Weighted Anderson clusters for the spin-(½, 1, 1) Heisenberg chain with pendant triangles

Each cell n ∈ ℤ has spins aₙ, bₙ and cₙ of lengths ½, 1 and 1 (ħ = 1), and

H = Σₙ [aₙ·aₙ₊₁ + 0.75 (aₙ·bₙ + aₙ·cₙ) + 0.5 bₙ·cₙ].

Bound the ground-state energy per cell, e, by sharing each coupling among its copies in a finite cluster, equally and then optimally.

Gaps come from the printed, rounded bounds. A tiny safety margin can put a bound just below a level that is a round number.

If the translates of K add up to H, then e is at least K's lowest level. All bounds are verified and rounded outwards. On the consecutive sites a₁, b₁, c₁, a₂ (written a₁…a₂), equal shares give

K = a₁·a₂ + (3/4) (a₁·b₁ + a₁·c₁) + (1/2) b₁·c₁.

For total spin 0, with a₁ + b₁ of length ½ or 3/2, the matrix is [[−5/4, √2/4], [√2/4, −3/2]]. The sectors of K begin at −1.75 for total spin 0 (2 multiplets), −1.553 for 1 (4), −0.908 for 2 (3) and 1.5 for 3 (1). So e ≥ −1.75.

On a₁…a₃, equal shares give

K = (1/2) (a₁·a₂ + a₂·a₃) + (3/8) (a₁·b₁ + a₂·b₂ + a₁·c₁ + a₂·c₂) + (1/4) (b₁·c₁ + b₂·c₂).

The lowest sectors of K begin at −1.561 for total spin ½ (30 multiplets), −1.434 for 3/2 (42), −1.098 for 5/2 (34) and −0.749 for 7/2 (18). So e ≥ −1.561.

The lowest multiplet has ⟨a₁·a₂⟩ = −0.26 and ⟨a₂·a₃⟩ = −0.67; ⟨a₁·b₁⟩ = −0.46 and ⟨a₂·b₂⟩ = 0.00; ⟨a₁·c₁⟩ = −0.46 and ⟨a₂·c₂⟩ = 0.00; ⟨b₁·c₁⟩ = −1.00 and ⟨b₂·c₂⟩ = −2.00. To first order, moving part of a positive coupling to a copy with a higher mean raises the level, though the joint optimum need not follow this for every copy. Optimizing and rounding gives

K = 0.5 a₁·a₂ + 0.5 a₂·a₃ + 0.75 a₂·b₂ + 0.75 a₂·c₂ + 0.5 b₂·c₂.

The lowest sectors of K begin at −1.50000 for total spin ½, −1.50000 for 3/2, −1.5 for 5/2 and −1.453 for 7/2. So e ≥ −1.50001. These shares leave b₁ and c₁ out altogether. This cluster's −1.5 in the table below was confirmed in exact arithmetic.

Matrix-product states of bond dimension χ give e ≤ −1.248 (χ = 2), −1.395 (χ = 4), −1.432 (χ = 8), −1.442 (χ = 16) and −1.443 (χ = 32 to 48). For 9 of the 16 clusters tried, picked by their results, the table has the lower bound with equal shares, that level's total spin, and the bound with optimized shares. A gap is the distance to −1.443 as a fraction of |e| ≈ 1.443.

cluster | spins | states | equal shares | total spin | gap | optimized | gap | time
a₁…a₂ | 4 | 36 | −1.75 | 0 | 21% | −1.75 | 21% | 0.01 s
c₁…a₃ | 5 | 108 | −1.75 | 1 | 21% | −1.75 | 21% | 0.01 s
a₁…c₂ | 6 | 324 | −1.75 | 0 | 21% | −1.75 | 21% | 0.01 s
a₁…a₃ | 7 | 648 | −1.561 | ½ | 8.2% | −1.5 | 4.0% | 0.03 s
b₁…b₃ | 7 | 972 | −2.035 | 1 | 41% | −1.75001 | 21% | 0.06 s
c₁…c₃ | 7 | 972 | −1.75001 | 1 | 21% | −1.75001 | 21% | 0.02 s
c₁…a₄ | 8 | 1944 | −1.561 | degenerate | 8.2% | −1.50001 | 4.0% | 0.04 s
a₁…c₃ | 9 | 5832 | −1.532 | degenerate | 6.2% | −1.50001 | 4.0% | 0.1 s
c₁…c₄ | 10 | 17496 | −1.532 | degenerate | 6.2% | −1.50001 | 4.0% | 0.4 s

So −1.5 ≤ e ≤ −1.443. The lower bound comes from the row a₁…a₃, by a separate certificate that is not printed. Optimized, a₁…a₃ already beats the −1.532 of nine spins with equal shares. The cluster b₁…b₃, which cuts a₁·a₂, a₁·b₁, a₁·c₁ on the left and a₃·a₄, a₃·c₃, b₃·c₃ on the right, leaves an optimized gap of 0.30701, which is 5.4 times the 0.057 of a₁…a₃, which cuts a₀·a₁ on the left and a₃·a₄, a₃·b₃, a₃·c₃ on the right. On a₁…a₃ optimizing gains 0.061. With the rest kept equal, reweighting aₙ·aₙ₊₁ alone recovers 64% of the unrounded gain; aₙ·bₙ and aₙ·cₙ alone, over 99.9%; bₙ·cₙ alone, over 99.9% (separate gains need not add up).

The best trial state, averaged over n, has ⟨aₙ·aₙ₊₁⟩ = −0.443, ⟨aₙ·bₙ⟩ = 0.000, ⟨aₙ·cₙ⟩ = 0.000 and ⟨bₙ·cₙ⟩ = −2.000 (uncertified).

With coupling J on bₙ·cₙ, the cluster a₁…a₃ has these rounded best shares. The upper bounds use χ ≤ 16.

J | equal-share bound | shares of aₙ·aₙ₊₁ | aₙ·bₙ | aₙ·cₙ | bₙ·cₙ | e ≥ | e ≤
0.25 | −1.240 | 0.5, 0.5 | 0, 0.75 | 0, 0.75 | 0, 0.25 | −1.203 | −1.160
0.75 | −2 | 0.5, 0.5 | 0.375, 0.375 | 0.375, 0.375 | 0.375, 0.375 | −2 | −1.942
1 | −2.5 | 0.5, 0.5 | 0.375, 0.375 | 0.375, 0.375 | 0.5, 0.5 | −2.5 | −2.442
1.5 | −3.5 | 0.5, 0.5 | 0.375, 0.375 | 0.375, 0.375 | 0.75, 0.75 | −3.5 | −3.442